Weighted clusters for the spin-1/2 XXZ model on a modulated face-centred cubic lattice, J = (−1, −0.6, −0.4, −1), Δ = −4

Spins 1/2 sit on an infinite face-centred cubic lattice with a periodic pattern of couplings. Its 3D cell has three sites (A1 to A3), and A3(0,0,1) is A3 shifted by (0,0,1) cells. Each cell's 18 bonds form four symmetry classes:
class 1, J₁ = −1: A1–A2, A1–A3(0,0,1), A2–A3 (making chains)
class 2, J₂ = −0.6: A1–A2(1,0,0), A1–A2(1,−1,0), A1–A3(1,0,1), A1–A3(0,1,1), A2–A3(0,1,0), A2–A3(−1,1,0) (making a connected net)
class 3, J₃ = −0.4: A1–A1(1,0,0), A2–A2(1,−1,0), A3–A3(0,1,0) (making chains)
class 4, J₄ = −1: A1–A1(0,1,0), A1–A1(1,−1,0), A2–A2(1,0,0), A2–A2(0,1,0), A3–A3(1,0,0), A3–A3(1,−1,0) (making sheets)
H = Σ J (SˣᵢSˣⱼ + SʸᵢSʸⱼ + Δ SᶻᵢSᶻⱼ) counts each bond once, with Δ = −4 and ħ = 1. Bound the ground-state energy per site, e.

Bounds are rounded outwards (lower ones down, upper ones up). Unless stated otherwise, gaps and percentages come from the printed numbers.

Let t₁, t₂, t₃, t₄ be the means of ⟨SˣSˣ + SʸSʸ⟩ over each class and z₁, z₂, z₃, z₄ those of ⟨SᶻSᶻ⟩ over each class. Then e = −t₁ − 1.2 t₂ − 0.4 t₃ − 2t₄ + 4z₁ + 4.8 z₂ + 1.6 z₃ + 8z₄. One bond splits by its total Sᶻ, with levels −1.5, −0.5, 1 in classes 1 and 4; −0.9, −0.3, 0.6 in class 2; −0.6, −0.2, 0.4 in class 3. Term by term, e ≥ −3 × 1.5 − 2 × 0.9 − 0.6 = −6.9000.

Any state bounds e from above. These repeat a unit along the given cell vectors, perhaps with commuting or disjoint gates on top, so that interval arithmetic can evaluate them on the infinite lattice.
optimized unit | repeated by | e ≤
twelve unentangled spins | (2,0,0) (1,0,−1) (0,2,0) | −1.6 + 10⁻⁶
twelve spins with 72 commuting gates exp(−iθSᶻSᶻ), one a bond, in local axes | (2,0,0) (1,0,−1) (0,2,0) | −1.7016
one 12-site cluster | (2,0,0) (1,0,−1) (0,2,0) | −1.6465
one 12-site cluster joined by three 4-site gates | (2,0,0) (1,0,−1) (0,2,0) | −1.6949

For Anderson's cluster bound, spread one cell's total couplings, −3 for t₁, −3.6 for t₂, −1.2 for t₃, −6 for t₄, 12 for z₁, 14.4 for z₂, 4.8 for z₃ and 24 for z₄, over the matching terms in a cluster, to make an operator W. Averaged over its symmetry copies, ⟨W⟩ = 3e in the ground state, so e ≥ λ/3 for its lowest eigenvalue λ. The weights can be tuned, and other terms added with weights that cancel over equivalent places, since neither changes that average. These are six of 50 clusters tried with tuned weights, each the best trade-off of bound and simplicity in its size range, except V, picked as a weaker contrast:
I, a triangle with three of its 22 neighbours: A1, A2, A2(1,0,0), A2(1,−1,0), A2(0,1,0), A3(0,1,0)
II, A1 with seven of its twelve neighbours: A1, A1(−1,0,0), A1(0,−1,0), A1(−1,1,0), A2, A3(0,0,1), A1(0,1,0), A1(1,−1,0)
III, A1 with nine of its twelve neighbours: A1, A1(−1,0,0), A1(0,−1,0), A1(−1,1,0), A2, A3(0,0,1), A2(1,−1,0), A3(0,1,1), A1(0,1,0), A1(1,−1,0)
IV, A1 with eleven of its twelve neighbours: A1, A1(−1,0,0), A1(0,−1,0), A1(−1,1,0), A2, A3(0,0,1), A2(1,−1,0), A3(0,1,1), A1(0,1,0), A1(1,−1,0), A2(1,0,0), A3(1,0,1)
V, a class-3 bond with ten of its 18 neighbours: A1, A1(1,0,0), A1(−1,0,0), A1(0,1,0), A1(1,−1,0), A2(1,0,0), A3(1,0,1), A2(1,−1,0), A3(0,1,1), A2(2,−1,0), A3(1,1,1), A1(2,0,0)
VI, A1 with its twelve neighbours and one further site: A1, A1(−1,0,0), A1(1,0,0), A1(0,−1,0), A1(−1,1,0), A1(0,1,0), A1(1,−1,0), A2, A3(0,0,1), A2(1,−1,0), A3(0,1,1), A2(1,0,0), A3(1,0,1), A1(−2,0,0)

The table has certified lower bounds on e, with the number of free weights in brackets. The gap is from a row's best bound to the best trial state's energy, relative to that energy's magnitude, 1.7016.
cluster | sites | bonds by class | equal weights | tuned weights | added pair terms | added four-site terms | gap | seconds
I | 6 | 2+4+2+3 | −3.0989 | −2.4796 (14) | none free | −2.4680 (24) | 45% | 0.2
II | 8 | 2+4+3+6 | −2.7423 | −2.2782 (8) | −2.2385 (12) | none free | 32% | 0.8
III | 10 | 4+8+5+6 | −3.0875 | −2.0236 (16) | −2.0181 (20) | not run | 19% | 1
IV | 12 | 4+12+5+10 | −2.5866 | −1.9603 (24) | −1.9472 (40) | not run | 14% | 6
V | 12 | 4+10+5+8 | −2.8704 | −2.2499 (22) | −2.2037 (38) | not run | 30% | 9
VI | 14 | 6+12+7+12 | −2.4390 | −1.9515 (32) | −1.9387 (60) | not run | 14% | 44
On VI, tuned weights close 66% of the gap from −2.4390 and added pair terms 1.7%. The 10 sites of III beat the 12 of V by 0.1856.

Number the sites of II from 1 to 8. Each row's terms share its weight evenly.
for | terms | equal weight | mean in a ground state of that W | tuned weight
t₁ | 1–5, 1–6 | −3 | 0.079 | −3
t₂ | 2–5, 2–6 | −1.8 | 0.085 | −3.84
t₂ | 3–6, 4–5 | −1.8 | 0.016 | 0.24
t₃ | 1–2 | −0.4 | 0.026 | 0.73
t₃ | 3–8, 4–7 | −0.8 | 0.004 | −1.93
t₄ | 1–3, 1–4 | −2 | 0.057 | −2.39
t₄ | 1–7, 1–8 | −2 | 0.048 | −3.97
t₄ | 2–3, 2–4 | −2 | 0.126 | 0.36
z₁ | 1–5, 1–6 | 12 | −0.238 | 12
z₂ | 2–5, 2–6 | 7.2 | −0.227 | 3.12
z₂ | 3–6, 4–5 | 7.2 | 0.233 | 11.28
z₃ | 1–2 | 1.6 | 0.217 | 5.28
z₃ | 3–8, 4–7 | 3.2 | 0.239 | −0.48
z₄ | 1–3, 1–4 | 8 | −0.232 | 13.18
z₄ | 1–7, 1–8 | 8 | −0.239 | 3.04
z₄ | 2–3, 2–4 | 8 | −0.233 | 7.78
Equal weights let z₂ be −0.227 on 2–5 but 0.233 on the equivalent 3–6. Tuning gives these two terms the weights 1.6 and 5.6, and both means become −0.060 in a mixture of the tuned W's lowest states. For total Sᶻ = 0, 1, 2, 3, 4, W's lowest levels are −6.8343, −6.8348, −6.8346, −3.2689, 13.8000. With these rounded weights, interval Cholesky factorization proves W ≥ −6.8348, so e ≥ −2.2783. The table's −2.2782 comes from a separate certificate, with the weights tuned to seven decimals.

That optimum still tells apart operators that the lattice makes equivalent. Added terms equalize the sets (a), (b) and (c) in turn, each the best of up to four tried, using three of the four further free weights.
set | added terms | mean just before its turn | weight
(a) | SˣSˣ + SʸSʸ on 3–4 | 0.095 | −1.03
(a) | SˣSˣ + SʸSʸ on 7–8 | 0.200 | 1.03
(b) | SˣSˣ + SʸSʸ on 3–5, 4–6 | 0.134 | −1.11
(b) | SˣSˣ + SʸSʸ on 5–7, 6–8 | 0.179 | 1.11
(c) | Sᶻ₃Sᶻ₄ | 0.112 | 0.2
(c) | Sᶻ₇Sᶻ₈ | 0.088 | −0.2
The 16 earlier weights are now −3, −3.19, −0.41, 1.18, −2.38, −0.6, −5.99, 0.59, 12, 3.08, 11.32, 5.79, −0.99, 15.6, 0.04, 8.36. With this rounding, W ≥ −6.7170, so e ≥ −2.2390, a gain of 0.0393. With unrounded weights, the three steps bring 76%, 22% and 2% of the gain. The table's −2.2385 comes from a separate certificate, with all twelve free weights tuned to seven decimals.

The best lower bound is the table's entry for VI with added pair terms, whose certificate isn't printed. So −1.9387 ≤ e ≤ −1.7016, which is 0.1016 to 0.3387 below the unentangled state's −1.6.
uncertified mean | optimum of cluster VI | best trial state | difference × coefficient in e
t₁ | 0.1735 | 0.0934 | 0.0801
t₂ | 0.1383 | 0.0776 | 0.0728
t₃ | 0.1283 | 0.0668 | 0.0246
t₄ | 0.1823 | 0.1202 | 0.1242
z₁ | −0.0762 | −0.0423 | 0.1356
z₂ | −0.0169 | −0.0024 | 0.0696
z₃ | 0.0437 | 0.1453 | 0.1626
z₄ | −0.1084 | −0.1625 | −0.4328
The last column adds up to 0.2367, which differs from cluster VI's gap of 0.2371 owing to rounding.

Retuning cluster IV, without added terms, at other values of Δ gives these bounds, beside some of its uncertified means:
Δ | e ≥ | z₁ | z₂ | z₃ | z₄
−7 | −2.9719 | −0.07 | −0.01 | 0.09 | −0.15
−6 | −2.6169 | −0.08 | −0.01 | 0.07 | −0.14
−5 | −2.2768 | −0.09 | −0.01 | 0.04 | −0.12
−3 | −1.6852 | −0.07 | −0.01 | 0.01 | −0.08
−2 | −1.4852 | −0.04 | −0.01 | −0.01 | −0.04
0 | −1.2564 | −0.03 | −0.02 | −0.02 | −0.03
Used as a trial state at another Δ, the original ground state has energy e + (−z₁ − 1.2 z₂ − 0.4 z₃ − 2z₄)(Δ + 4), which can't be below that row's bound. Since e ≤ −1.7016, Δ = 0 gives z₁ + 1.2 z₂ + 0.4 z₃ + 2z₄ ≤ (−1.2564 + 1.7016)/(−4) ≤ −0.111 and Δ = −7 gives z₁ + 1.2 z₂ + 0.4 z₃ + 2z₄ ≥ (−2.9719 + 1.7016)/3 ≥ −0.424.